Raising a lower bound with batches of operators: 8 electrons in 7 orbitals of uracil with its C4–H10 bond stretched to 1.80 Å

Uracil (C₄H₄N₂O₂, SMILES O=c1cc[nH]c(=O)[nH]1, with its heavy atoms numbered from the left), with its C4–H10 bond stretched from 1.08 to 1.80 Å. Bond lengths in Å: C3–C4 1.34; C4–N5 1.36. We keep 8 electrons in 7 delocalized RHF/6-31G orbitals, named by their main parts, and freeze the other 50. Filled in the mean field: 1 = σ(C4–N5), 2 = p(N5) + π(C3–C4), 3 = σ(C4–H10), 4 = p(N5) − π(C3–C4). Empty: 5 = σ*(C4–H10), 6 = π*(C3–C4), 7 = σ*(C4–N5).

Let a_p and b_p remove an up and a down electron from orbital p, and E_pq = a_p†a_q + b_p†b_q. Then H = Σ h_pq E_pq + ½ Σ (pq|rs) (E_pq E_rs − δ_qr E_ps) is defined by these rounded integrals, with h_pq = h_qp and (pq|rs) = (qp|rs) = (rs|pq). Any others are set to zero. That can drop small repulsion integrals, apart from their mean field, which we add to h. With that and the rounding, this H is only a model of the active space. Energies are in millihartree.
h11 = −4216, h22 = −3234, h33 = −2846, h44 = −2609, h55 = −2551, h66 = −2677, h77 = −3008, h13 = 113, h15 = −35, h17 = 36, h24 = −122, h26 = 172, h35 = −540, h37 = −69, h46 = −389, h57 = −104
(11|11) = 771, (11|22) = 521, (11|33) = 366, (11|44) = 355, (11|55) = 373, (11|66) = 433, (11|77) = 696, (22|22) = 477, (22|33) = 291, (22|44) = 343, (22|55) = 291, (22|66) = 369, (22|77) = 501, (33|33) = 501, (33|44) = 266, (33|55) = 504, (33|66) = 352, (33|77) = 379, (44|44) = 378, (44|55) = 263, (44|66) = 392, (44|77) = 367, (55|55) = 545, (55|66) = 357, (55|77) = 389, (66|66) = 486, (66|77) = 457, (77|77) = 691
(12|12) = 55, (13|13) = 27, (14|14) = 9, (15|15) = 23, (16|16) = 22, (17|17) = 157, (24|24) = 96, (26|26) = 64, (27|27) = 24, (35|35) = 164, (36|36) = 19, (37|37) = 25, (46|46) = 102, (47|47) = 12, (56|56) = 20, (57|57) = 25, (67|67) = 27
(11|13) = −50, (11|17) = −39, (11|24) = 68, (11|26) = −28, (11|35) = 126, (11|37) = 34, (11|46) = 107, (11|57) = 46, (22|13) = −34, (22|15) = −10, (22|17) = −57, (22|24) = 81, (22|26) = 14, (22|35) = 81, (22|37) = 22, (22|46) = 77, (22|57) = 26, (33|13) = 35, (33|15) = 28, (33|17) = 53, (33|24) = −29, (33|26) = −62, (33|35) = 14, (33|37) = −13, (33|46) = 56, (33|57) = −10, (44|13) = −15, (44|24) = −26, (44|26) = 10, (44|35) = 67, (44|46) = −31, (55|13) = 35, (55|15) = 29, (55|17) = 63, (55|24) = −30, (55|26) = −66, (55|35) = −8, (55|37) = −9, (55|46) = 59, (55|57) = −10, (66|15) = 19, (66|17) = 64, (66|24) = −58, (66|26) = −50, (66|35) = 114, (66|37) = −16, (66|46) = 9, (77|13) = −43, (77|17) = −14, (77|24) = 47, (77|26) = −35, (77|35) = 136, (77|37) = 13, (77|46) = 105, (77|57) = 26
(12|14) = 11, (12|16) = −14, (12|27) = −10, (12|34) = −8, (12|36) = −12, (12|47) = −22, (12|56) = −13, (12|67) = −30, (13|15) = 21, (13|17) = 31, (13|24) = −19, (13|26) = −16, (14|16) = 9, (14|27) = −14, (15|17) = 32, (15|24) = −15, (15|26) = −19, (15|35) = 22, (16|27) = −16, (16|36) = 11, (16|56) = 13, (16|67) = 18, (17|24) = −78, (17|26) = −68, (17|35) = 33, (17|37) = −33, (17|57) = −22, (23|36) = −9, (23|56) = −9, (24|26) = 43, (24|35) = −14, (24|37) = 26, (24|46) = 47, (24|57) = 23, (25|36) = −9, (25|56) = −10, (26|35) = −32, (26|37) = 14, (26|46) = −35, (26|57) = 8, (34|36) = 9, (34|56) = 9, (35|37) = −12, (35|46) = 29, (36|45) = 8, (36|56) = 18, (36|67) = 8, (37|57) = 23, (45|56) = 8, (46|57) = 12, (47|67) = 15, (56|67) = 9

E₀ is the lowest energy of this finite-basis H for 8 electrons with total spin 0. ⟨H⟩ is linear in the moments γ_pq = ⟨E_pq⟩ and Γ(pq|rs) = ⟨E_pq E_rs⟩ − δ_qr γ_ps, the spin-free one- and two-electron reduced density matrices (RDMs). As H is real, we can take the state to be real, with γ_pq = γ_qp and Γ(pq|rs) = Γ(rs|pq) = Γ(qp|sr). Minimizing ⟨H⟩ over all values of the moments that meet a chosen set of necessary conditions is a semidefinite program, and gives a lower bound (the variational 2-RDM method, or bootstrap).

Our operators are the excitations E_pq, the triplet excitations M_pq = √6 b_p†a_q, the singlet pairs S_pq = b_q a_p + b_p a_q, the triplet pairs T_pq = √6 a_q a_p, the hole pairs S† and T†, and c_p = √2 a_p and c†. The square roots only clear fractions. Averaging a state over all directions of its spin leaves γ and Γ unchanged, so we always do so, for trial states too. Then γ and Γ determine the averages of our operators' products.

The N-representability conditions that we impose are:
- Sum rules, two for the number of electrons and one for the total spin: Σ γ_pp = 8, Σ_r Γ(pq|rr) = 7γ_pq and Σ_r Γ(pr|rq) = −2γ_pq.
- Box bounds: 0 ≤ γ_pp ≤ 2, 0 ≤ Γ(pp|qq) ≤ 4, and any other γ is within ±1 and Γ within ±2.
- ⟨A†A⟩ ≥ 0 for each single operator A above.
- The square O†O has ⟨O†O⟩ ≥ 0 for every real combination O of the operators in a chosen basis, so that their moment matrix ⟨A†B⟩ is positive semidefinite. It has a block for each type of operator, and the constant 1 counts as type E. Complete blocks give the P (S, T), Q (S†, T†) and G (E, M) conditions.

This H is small enough to diagonalize, so we do that first. To make a trial state, we take the main kets of the exact lowest state, and optimize and round their amplitudes. This trial state, which we don't normalize, gives an upper bound. In its kets, pq creates the singlet pair a_p†b_q† + a_q†b_p†, and pp creates a_p†b_p†.
ψ = 200|11 22 33 44⟩ − 46|11 22 44 55⟩ − 27|11 22 33 66⟩ − 12|22 33 44 77⟩ − 10|11 33 44 66⟩ − 9|11 24 33 66⟩ + 6|11 22 34 56⟩ + 6|11 22 55 66⟩ − 5|11 23 44 56⟩ − 5|11 26 33 44⟩ + 4|13 22 44 55⟩ + 4|17 26 33 44⟩ − 3|11 22 35 44⟩ − 3|13 22 44 77⟩ − 3|22 33 44 57⟩ + 3|22 44 55 77⟩ + 2|11 22 35 66⟩ + 2|11 22 44 57⟩ − 2|11 22 44 77⟩ + 2|11 24 55 66⟩ − 2|11 26 37 44⟩ − 2|11 33 44 77⟩ + 2|11 44 55 66⟩ − 2|12 33 44 67⟩ + 2|15 26 33 44⟩ − 2|17 22 35 44⟩ − 2|22 33 44 55⟩ − 2|22 33 44 66⟩ + 2|22 33 66 77⟩ − |17 26 44 55⟩
Its energy is U ≈ −15574.480, and its correlation energy, counted from its first ket, is 85. The orbitals hold 1.99, 1.98, 1.89, 1.96, 0.11, 0.06 and 0.01 electrons. By the gap we mean U minus the lower bound, and by a gain or loss a rise or fall of the lower bound. We also solve with complete blocks beforehand, and use that bound and E₀ to judge our progress and decide when to stop.

We start from the 150 operators that come nearest to annihilating ψ, and add 7 by a quick search that, after each solve, takes the candidate with the highest estimated gain per operator. That gives this basis:
Block E: all but the constant, E11, E22, E33, E44, E51, E52, E54, E61, E63, E64, E71, E72, E73 and E74
Block M: all but M51, M52, M53, M54, M61, M62, M63, M64, M72, M73 and M74
Block S: all but S11, S12, S13, S14, S22, S23, S24, S33, S34 and S44
Block S†: all but S57† and S67†
Block T: all but T12, T13, T14, T23, T24 and T34
Block T†: all but T56†, T57† and T67†
Block c: c5, c6, c7
Block c†: c1†, c2†, c3†, c4†
The bound is then −15652.6.

For a large molecule, one solve for each operator is too slow, so here we add batches of up to 7. A candidate is an operator or small group that would give its block a negative eigenvalue at the minimizer, and its square is that of the lowest eigenvector. In each round we shortlist up to 80 candidates, by cheap estimates that use ψ. Choices are made before rounding, and ties or very near ties are broken arbitrarily. Gains, losses and computed bounds follow from the rounded gaps, so a very small gain or loss shows as zero. Moments, matrix entries, weights and other diagnostics are each rounded from unrounded values, so they can disagree in the last digits, or show as zero when small. Numbers are computed in floating point unless they are called proved. Proved bounds are rounded outwards, and the windows between them come from the printed numbers, as do percentages. By the minimizer we mean the optimal moments, taken near their analytic centre if they aren't unique.

If a square averages to −v at the minimizer, forcing it up to zero should raise the bound by about kv²/2, where k is its stiffness. A new operator often gains more than that, since it allows other squares too. One extra solve gives the stiffness of every square: 1/k = gᵀ(∇²Φ)⁻¹g, where g is the gradient of that average with respect to the independent moments, and Φ = −μ Σ log det is the interior-point solver's barrier, summed over the blocks and scalar inequalities, at the central path's point with μ = gap/200.

Candidates can overlap, if they push the minimizer the same way. With C_ij = g_iᵀ(∇²Φ)⁻¹g_j, the overlap of two is C_ij/√(C_ii C_jj), and a batch's joint estimate is the maximum of w·v − wᵀCw/2 over weights w ≥ 0. We fill batches in several ways: by violation per operator, by estimate per operator, by whatever adds most to the joint estimate per operator, and by estimate within each of the two most promising blocks, if that gives a full batch that is new. To offset the factors √6, we divide the violations in blocks M, T and T† by 3 before comparing them. We then solve again for each batch and keep the best. The gains of single candidates and pairs are shown only for comparison, and the pairs are mostly those with the lowest and highest overlaps.

The dual solution is a certificate: it writes ⟨H⟩ as the bound plus nonnegative terms, such as weighted squares. A term's slack is its value in ψ, so the slacks add up to the gap and show where the bound, or ψ, falls short. In a tight certificate, an operator's square can therefore have a large weight only if the operator nearly annihilates ψ. A certificate's split into squares isn't unique, so squares that we quote in different places can come from different splits.

Round 1. The gap is 78.1.
Terms with most slack, taking at most one from each block: the square of E17 + 0.34 E15 + 0.31 E35 − 0.26 E26 + … with weight 234 has 20; the square of M17 + 0.85 M15 − 0.67 M26 − 0.6 M37 + … with weight 39 has 14; the square of S11† + 0.75 S44† + 0.63 S33† + 0.53 S22† + … with weight 52 has 10.
The candidates in any of the batches:
add | lowest eigenvector of the enlarged matrix | eigenvalue −v | eigenvector's square in ψ | k | kv²/2 | gain
E61 | 0.5 E47 − 0.5 E27 + 0.4 E25 + 0.1 E61 + … | −0.038 | 0.047 | 27 | <0.1 | 0.8
E64 | 0.7 E46 + 0.5 E35 + 0.3 E64 + 0.3 E53 + … | −0.15 | 0.080 | 99 | 1.1 | 11.8
E71 | 0.6 E17 − 0.6 E26 + 0.3 E15 + 0.2 E71 + … | −0.090 | 0.067 | 81 | 0.3 | 18.9
M51 | 0.6 M17 + 0.6 M37 + 0.2 M11 − 0.1 M51 + … | −0.082 | 0.091 | 360 | 1.2 | 2.2
M53 | 0.6 M17 + 0.6 M35 − 0.4 M26 − 0.2 M53 + … | −0.20 | 0.16 | 46 | 0.9 | 2.2
M61 | 0.7 M27 + 0.3 M25 − 0.3 M36 + 0.2 M61 + … | −0.10 | 0.12 | 20 | 0.1 | 1.6
M62 | 0.8 M17 − 0.5 M26 − 0.1 M71 + 0.1 M62 + … | −0.061 | 0.11 | 120 | 0.2 | 1.6
M63 | 0.6 M16 + 0.5 M45 − 0.4 M25 − 0.1 M63 + … | −0.067 | 0.091 | 32 | 0.1 | 1.0
M64 | 0.6 M46 + 0.4 M66 − 0.3 M26 − 0.2 M64 + … | −0.17 | 0.18 | 44 | 0.6 | 3.2
M72 | 0.9 M16 − 0.3 M27 − 0.2 M14 + 0.1 M72 + … | −0.078 | 0.066 | 55 | 0.2 | 1.3
S11 | 0.8 S77 + 0.4 S57 + 0.3 S66 + 0.2 S11 + … | −0.10 | 0.063 | 370 | 1.9 | 3.9
S12 | 0.9 S67 + 0.2 S56 − 0.2 S12 + 0.2 S47 + … | −0.059 | 0.052 | 570 | 1.0 | 1.7
S13 | 0.6 S57 + 0.6 S66 − 0.4 S46 + 0.2 S13 + … | −0.045 | 0.11 | 150 | 0.2 | 0.6
S22 | 0.8 S77 + 0.5 S66 + 0.3 S55 + 0.07 S22 + … | −0.019 | 0.057 | 170 | <0.1 | 0.3
S24 | 0.6 S46 − 0.6 S66 − 0.4 S26 + 0.1 S24 + … | −0.025 | 0.051 | 340 | 0.1 | 0.7
S33 | 0.8 S55 + 0.4 S77 + 0.2 S33 − 0.2 S57 + … | −0.21 | 0.018 | 240 | 5.3 | 8.0
S44 | 0.8 S66 − 0.5 S46 + 0.2 S44 + 0.2 S26 + … | −0.18 | 0.084 | 60 | 1.0 | 6.1
S57† | 0.7 S11† + 0.6 S13† − 0.3 S33† + 0.2 S57† + … | −0.12 | 0.10 | 190 | 1.4 | 6.0
S67† | 0.9 S12† − 0.3 S14† − 0.2 S67† − 0.1 S16† + … | −0.11 | 0.080 | 30 | 0.2 | 6.8
T67† | 0.7 T12† + 0.6 T14† + 0.3 T16† + 0.04 T67† + … | −0.0072 | 0.013 | 53 | <0.1 | 0.1
Some pairs of them:
one | other | overlap | gain from both
E64 | E71 | 0.89 | 31.0
E71 | S67† | 0.89 | 26.8
E71 | T67† | −0.95 | 19.2
M53 | S24 | 0.00 | 3.0
The batches:
filled by | candidates | sum of estimates | joint estimate | gain
most violated | S33; S44; E64; S57†; S67†; S11; E71 | 11.2 | 10 | 49.9
highest estimates | S33; S11; S57†; M51; E64; S12; S44 | 12.9 | 12 | 31.2
best joint estimate | S33; M51; E64; T67†; E61; S67†; E71 | 8.1 | 19 | 46.6
block S only | S33; S11; S12; S44; S13; S24; S22 | 9.5 | 9.1 | 24.0
block M only | M51; M53; M64; M62; M72; M61; M63 | 3.3 | 3.0 | 12.3
We keep E64, E71, S11, S33, S44, S57† and S67†. To see why E17 and E71 go together, note that E17|22 33 44 77⟩ = E71|11 22 33 44⟩. These kets have amplitudes −12 and 200 in ψ, so they cancel in E17 + 0.06 E71. Its square averages to 0.0064 in ψ, against 0.013 for E17 alone. The new certificate has E71 in the square of E17 + 0.41 E15 − 0.34 E37 + 0.13 E71 + …, with weight 308, and its cross terms with E71 supply 80 of the coefficient 157 of Γ(17|17) in ⟨H⟩.

Round 2. The gap is 28.18.
Slack in each block or other part of the certificate, leaving out any that rounds to zero: E 10.8, M 3.2, S 2.0, S† 9.2, T 0.2, T† 2.8.
The candidates in any of the batches:
add | eigenvector | −v | in ψ | k | kv²/2 | gain
1 | 0.7 E26 − 0.5 E46 + 0.3 E15 + 0.2 + … | −0.025 | 0.027 | 2200 | 0.69 | 1.20
E11 | 0.8 E26 − 0.4 E46 + 0.3 E15 + 0.09 E11 + … | −0.027 | 0.028 | 1800 | 0.66 | 1.16
E11, E33 | 0.5 E26 − 0.4 E55 + 0.4 E11 − 0.4 E33 + … | −0.048 | 0.0084 | 1400 | 1.6 | 5.15
E22 | 0.7 E26 − 0.4 E46 + 0.3 E15 + 0.09 E22 + … | −0.028 | 0.030 | 1900 | 0.74 | 1.35
E44 | 0.8 E26 − 0.5 E46 + 0.2 E15 + 0.09 E44 + … | −0.028 | 0.031 | 2000 | 0.78 | 1.48
E51 | 0.7 E26 + 0.4 E46 − 0.3 E17 − 0.1 E51 + … | −0.016 | 0.024 | 1700 | 0.22 | 1.37
E73 | 0.7 E17 − 0.4 E37 − 0.4 E26 − 0.07 E73 + … | −0.010 | 0.016 | 11000 | 0.55 | 1.52
M53 | 0.5 M26 − 0.5 M35 + 0.4 M24 + 0.2 M53 + … | −0.039 | 0.035 | 200 | 0.15 | 0.57
M64 | 0.6 M46 + 0.4 M15 − 0.4 M37 − 0.1 M64 + … | −0.027 | 0.041 | 170 | 0.06 | 0.15
S12 | 0.8 S67 + 0.5 S27 + 0.3 S56 − 0.07 S12 + … | −0.0067 | 0.010 | 2800 | 0.06 | 0.11
S13 | 0.6 S77 − 0.5 S66 − 0.4 S55 − 0.1 S13 + … | −0.028 | 0.032 | 510 | 0.20 | 0.52
S14 | 0.6 S67 + 0.5 S27 + 0.4 S36 + 0.01 S14 + … | −0.00017 | 0.015 | 3900 | <0.01 | 0.00
S22 | 0.7 S66 + 0.5 S77 + 0.4 S26 + 0.1 S22 + … | −0.033 | 0.035 | 910 | 0.50 | 1.15
S23 | 0.6 S67 + 0.4 S56 + 0.4 S27 − 0.05 S23 + … | −0.0031 | 0.017 | 2700 | 0.01 | 0.03
S24 | 0.7 S66 − 0.6 S46 + 0.3 S26 − 0.1 S24 + … | −0.024 | 0.025 | 3000 | 0.86 | 0.96
S34 | 0.6 S36 + 0.6 S56 + 0.3 S67 + 0.05 S34 + … | −0.0019 | 0.022 | 2200 | <0.01 | 0.01
T56† | 0.6 T25† − 0.5 T12† − 0.4 T16† + 0.1 T56† + … | −0.056 | 0.068 | 490 | 0.77 | 1.38
Some pairs of them:
one | other | overlap | gain from both
1 | E11 | 0.98 | 4.45
1 | E22 | 0.99 | 2.34
E11, E33 | S22 | 0.12 | 6.19
S12 | S13 | −0.15 | 0.74
The batches:
filled by | candidates | sum of estimates | joint estimate | gain
most violated | S22; E44; E22; S13; E11; 1; S24 | 4.43 | 1.8 | 10.40
highest estimates | S24; E44; E11, E33; T56†; E22; 1 | 5.44 | 3.0 | 10.26
best joint estimate | S24; T56†; E11, E33; E73; M53; M64 | 3.99 | 4.1 | 10.26
block E only | E44; E11, E33; E22; 1; E73; E51 | 4.58 | 2.6 | 12.96
block S only | S24; S22; S13; S12; S23; S34; S14 | 1.63 | 1.5 | 3.47
We keep the constant, E11, E22, E33, E44, E51 and E73. The sum E11 + E77 counts the electrons in σ(C4–N5) and σ*(C4–N5) together, and that number fluctuates much less than its parts: its variance is 0.0039 in ψ, against 0.021 for E11 alone. The new certificate has E11 in the square of E77 + 0.89 E11 − 0.63 E13 − 0.52 + …, with weight 114.

Round 3. The gap is 15.22.
Terms with most slack: the square of E17 − 0.37 E26 + 0.27 E15 − 0.38 + … with weight 364 has 1.7; the square of S13† + 0.87 S22† + 0.78 S11† + 0.77 S33† + … with weight 32 has 1.5.
The candidates in any of the batches:
add | eigenvector | −v | in ψ | k | kv²/2 | gain
E52 | 0.9 E16 + 0.2 E56 − 0.2 E36 + 0.07 E52 + … | −0.0079 | 0.010 | 280 | 0.01 | 0.30
E61 | 0.5 E25 + 0.4 E45 + 0.4 E16 + 0.08 E61 + … | −0.0090 | 0.0092 | 2300 | 0.09 | 0.30
E63 | 0.6 E16 − 0.5 E27 − 0.3 E25 + 0.1 E63 + … | −0.012 | 0.013 | 2500 | 0.18 | 0.48
M51 | 0.6 M17 − 0.5 M66 + 0.3 M11 − 0.03 M51 + … | −0.0026 | 0.011 | 3200 | 0.01 | 0.08
M53 | 0.7 M35 + 0.4 M17 − 0.4 M26 − 0.2 M53 + … | −0.10 | 0.060 | 190 | 1.0 | 1.60
M61 | 0.5 M21 − 0.5 M67 − 0.4 M25 − 0.04 M61 + … | −0.0035 | 0.0086 | 2400 | 0.01 | 0.07
M62 | 0.7 M17 − 0.5 M26 + 0.2 M55 + 0.07 M62 + … | −0.015 | 0.018 | 1400 | 0.16 | 0.41
M63 | 0.5 M16 + 0.5 M23 + 0.4 M27 − 0.04 M63 + … | −0.0065 | 0.055 | 520 | 0.01 | 0.05
M64 | 0.7 M46 + 0.5 M17 + 0.2 M15 − 0.1 M64 + … | −0.017 | 0.032 | 380 | 0.05 | 0.14
M73 | 0.9 M17 − 0.4 M37 + 0.1 M57 + 0.03 M73 + … | −0.0041 | 0.0055 | 6700 | 0.06 | 0.20
S12 | 0.8 S67 + 0.4 S36 + 0.2 S56 − 0.07 S12 + … | −0.0066 | 0.013 | 3800 | 0.08 | 0.15
S13 | 0.6 S66 + 0.4 S57 − 0.4 S77 + 0.1 S13 + … | −0.015 | 0.025 | 890 | 0.10 | 0.11
S13, S22, S24 | 0.8 S66 + 0.3 S77 + 0.3 S55 + 0.2 S35 + … | −0.030 | 0.018 | 1300 | 0.59 | 0.98
S14 | 0.6 S67 + 0.6 S36 − 0.3 S27 + 0.015 S14 + … | −0.00042 | 0.025 | 2800 | <0.01 | 0.01
S22, S24 | 0.7 S66 + 0.6 S77 + 0.2 S35 + 0.2 S55 + … | −0.026 | 0.014 | 1100 | 0.37 | 0.73
S23 | 0.6 S67 + 0.6 S36 + 0.3 S56 − 0.017 S23 + … | −0.00037 | 0.025 | 2900 | <0.01 | 0.01
S34 | 0.6 S36 + 0.6 S67 + 0.5 S56 + 0.06 S34 + … | −0.0039 | 0.024 | 2300 | 0.02 | 0.05
T56† | 0.6 T25† − 0.6 T12† − 0.3 T14† + 0.05 T56† + … | −0.015 | 0.031 | 1000 | 0.11 | 0.35
Some pairs of them:
one | other | overlap | gain from both
E63 | M61 | −0.10 | 0.56
M73 | S34 | 0.00 | 0.24
S14 | S23 | 0.98 | 0.01
S23 | S34 | 0.79 | 0.08
The batches:
filled by | candidates | sum of estimates | joint estimate | gain
most violated | M53; S13; S22, S24; E63; E61; E52 | 1.75 | 1.9 | 3.60
highest estimates | M53; S22, S24; E63; M62; T56†; S13 | 1.92 | 1.9 | 4.01
best joint estimate | M53; S13, S22, S24; E63; E61; M73 | 1.92 | 2.0 | 3.56
block M only | M53; M62; M73; M64; M61; M51; M63 | 1.30 | 1.1 | 3.52
block S only | S22, S24; S13; S12; S34; S14; S23 | 0.57 | 0.64 | 1.36
We keep E63, M53, M62, S13, S22, S24 and T56†.

Round 4. The gap is 11.21.
Terms with most slack: the square of E17 − 0.36 E26 + 0.32 E35 + 0.25 E15 + … with weight 381 has 1.5; the square of M17 + 0.91 M33 + 0.59 M44 + 0.53 M35 + … with weight 24 has 0.9; the square of S33† + 0.98 S11† + 0.75 S22† + 0.69 S44† + … with weight 23 has 0.6.
The candidates in any of the batches:
add | eigenvector | −v | in ψ | k | kv²/2 | gain
E52 | 0.8 E16 + 0.3 E56 − 0.3 E25 + 0.05 E52 + … | −0.0045 | 0.0082 | 840 | 0.01 | 0.18
E61 | 0.6 E16 + 0.5 E47 + 0.3 E25 + 0.05 E61 + … | −0.0044 | 0.0052 | 5400 | 0.05 | 0.20
E72 | 0.9 E27 − 0.4 E16 + 0.07 E45 + 0.04 E72 + … | −0.0033 | 0.0033 | 1500 | 0.01 | 0.25
M51 | 0.5 M35 + 0.4 M15 + 0.4 M17 − 0.03 M51 + … | −0.0039 | 0.016 | 1700 | 0.01 | 0.09
M54 | 0.8 M25 − 0.4 M47 + 0.3 M45 − 0.008 M54 + … | −0.00027 | 0.0034 | 1700 | <0.01 | 0.01
M61 | 0.6 M25 − 0.4 M47 − 0.3 M21 + 0.03 M61 + … | −0.0012 | 0.0046 | 1600 | <0.01 | 0.01
M63 | 0.7 M47 − 0.6 M25 − 0.3 M21 − 0.016 M63 + … | −0.00081 | 0.0044 | 1400 | <0.01 | 0.01
M64 | 0.7 M46 + 0.6 M35 − 0.2 M26 − 0.2 M64 + … | −0.094 | 0.019 | 180 | 0.80 | 0.75
M72 | 0.5 M27 − 0.4 M25 + 0.4 M21 − 0.04 M72 + … | −0.0033 | 0.0084 | 110 | <0.01 | 0.02
M73 | 0.7 M17 − 0.5 M37 + 0.4 M35 + 0.03 M73 + … | −0.0044 | 0.013 | 6500 | 0.06 | 0.24
S12 | S67 + 0.2 S56 + 0.1 S36 − 0.07 S12 + … | −0.0080 | 0.0046 | 4500 | 0.14 | 0.16
S34 | 0.7 S67 + 0.7 S56 + 0.2 S36 + 0.07 S34 + … | −0.0021 | 0.0078 | 1900 | <0.01 | 0.01
T67† | 0.6 T12† + 0.4 T16† + 0.4 T14† + 0.03 T67† + … | −0.0033 | 0.0036 | 13000 | 0.07 | 0.14
Some pairs of them:
one | other | overlap | gain from both
E52 | E72 | −0.90 | 0.42
E72 | M72 | 0.93 | 0.26
M54 | M63 | 0.71 | 0.01
M72 | T67† | −0.01 | 0.16
The batches:
filled by | candidates | sum of estimates | joint estimate | gain
most violated | M64; S12; E52; E61; E72; S34; M73 | 1.07 | 1.2 | 1.83
highest estimates | M64; S12; T67†; M73; E61; M51; E52 | 1.14 | 1.2 | 1.81
best joint estimate | M64; S12; T67†; E61; M73; E52; E72 | 1.14 | 1.4 | 1.91
block M only | M64; M73; M51; M61; M72; M63; M54 | 0.87 | 0.82 | 1.29
We keep E52, E61, E72, M64, M73, S12 and T67†.

With 28 operators added, the bound is −15583.78 and the gap is 9.30. We stop here, because little is left to gain in this way.

To judge what completing one block would gain, we can add up kv²/2 over the negative eigenvectors that it would have at the last minimizer:
block | lowest eigenvalue | Σ kv²/2 | gain
E | −0.00038 | <0.01 | 0.02
M | −0.012 | 0.08 | 0.22
S | −0.0049 | 0.04 | 0.06
T | 0.0019 | 0 | 0.00
T† | −0.00010 | <0.01 | 0.01
Completing every block, which gives all of P, Q and G, would leave a gap of 9.00. Adding the T1 and T2 conditions as well, ⟨O†O + OO†⟩ ≥ 0 for every cubic O, would leave 2.474.

The sum-of-squares certificate for the conditions that we chose, rounded to rational numbers and verified in exact arithmetic, proves E₀ ≥ −15583.78. These are some of its main squares:
weight | operator | slack
507 | E17 − 0.24 E26 − 0.21 E37 − 0.33 + … | 1.2
173 | E35 − 0.59 E55 − 0.54 E33 + 0.85 + … | 0.6
111 | E46 + 0.32 E77 + 0.32 E11 − 0.87 + … | 0.4
88 | M33 + 0.8 M44 + 0.67 M22 + 0.65 M55 + … | 0.4
61 | S33† + 0.32 S13† + 0.24 S55† + 0.22 S35† + … | 0.4
46 | S44† − 0.6 S46† + 0.47 S22† + 0.28 S26† + … | 0.2
Since E17 takes an electron from the nearly empty σ*(C4–N5), it nearly annihilates ψ, and its square averages to only 0.013 there.
The sum E33 + E55 counts the electrons in σ(C4–H10) and σ*(C4–H10) together, and that number fluctuates much less than its parts: its variance is 0.0032 in ψ, against 0.20 for E55 alone.
The sum E11 + E77 counts the electrons in σ(C4–N5) and σ*(C4–N5) together, and that number fluctuates much less than its parts: its variance is 0.0039 in ψ, against 0.020 for E77 alone.

With the trial state, we have proved −15583.78 ≤ E₀ ≤ −15574.47, a window of 9.31, or 11% of ψ's correlation energy. Our earlier diagonalization gave E₀ ≈ −15576.71, so the lower bound is off by 7.07 and the upper by 2.24.